Proving the ground-state spin of a square antiprism as a hopping varies

The eight sites have one orbital each, and the 16 bonds are 1–2–…–8, 1–3, 1–7, 1–8, 2–4, 2–8, 3–5, 4–6, 5–7 and 6–8. The Hamiltonian is H = −t Σ hᵢⱼ + U Σ nᵢ↑nᵢ↓, where hᵢⱼ = Σσ (c†ᵢσ cⱼσ + h.c.) hops along a bond. Here t = 1 and U = 12, so energies are in units of t.

Let H(λ) be this Hamiltonian with the hopping on 1–3 multiplied by λ. E(S) is the finite model's lowest energy with 10 electrons and total spin S. Which spin is lowest at each point of 1.2 ≤ λ ≤ 2.4?

Lower bounds are rounded down, intervals where the spin is proved are rounded inwards, and those that contain a crossing outwards. Percentages come from the printed intervals.

Values on a grid prove nothing in between, but each E is a minimum of functions linear in λ, and so is concave. It therefore lies above the chord through any two lower bounds, between their points, and below the straight line ⟨H(λ)⟩ of any one trial state, whose slope is that state's hopping energy on the scaled bonds per unit λ. The lower bounds below come from verified Cholesky factorizations (the numbers of multiplets are 1176 for S = 0 and 1512 for S = 1; 3.6 s in all), and the lines from the lowest state at each point, rounded upwards.

λ | E(0) ≥ | line above E(0) | E(1) ≥ | line above E(1) | other spins ≥
1.2 | 16.9691 | 17.6554 − 0.5718λ | 17.0750 | 17.9184 − 0.7027λ | 17.5114
1.8 | 16.5588 | 17.9915 − 0.7958λ | 16.5813 | 18.2412 − 0.9221λ | 17.0617
2 | 16.3924 | 18.1292 − 0.8683λ | 16.3913 | 18.3448 − 0.9766λ | 16.8837
2.4 | 16.0176 | 18.4247 − 1.0029λ | 15.9810 | 18.5557 − 1.0727λ | 16.4956

The lines above E(0) from λ = 1.2 and 1.8 meet at λ ≈ 1.50045, at a height of 16.7974. The nearest rival chord, under E(1), is at 16.8278 there and clears both ends too, so S = 0 on that whole interval. Between λ = 1.8 and 2, the chord under E(1) minus the line 17.9915 − 0.7958λ above E(0) goes from 0.02224 to −0.0086, which gives S = 0 from 1.8 up to 1.944. The points were chosen one at a time, each near the middle of a long stretch that was still open. Using every interval's chords and the lines from its two ends, they decide this much:

point added | proved | share of the range left open
1.2 and 2.4 | S = 0 on (1.2, 1.51); S = 1 on (2.27, 2.4) | 63%
2 | S = 0 on (1.2, 1.57); S = 1 on (2, 2.4) | 36%
1.8 | S = 0 on (1.2, 1.984); S = 1 on (1.995, 2.4) | 0.92%

The singlet and the triplet cross somewhere in 1.984 ≤ λ ≤ 1.995. At λ = 2 their lines' slopes are −0.8683 and −0.9766, so raising λ favours the triplet.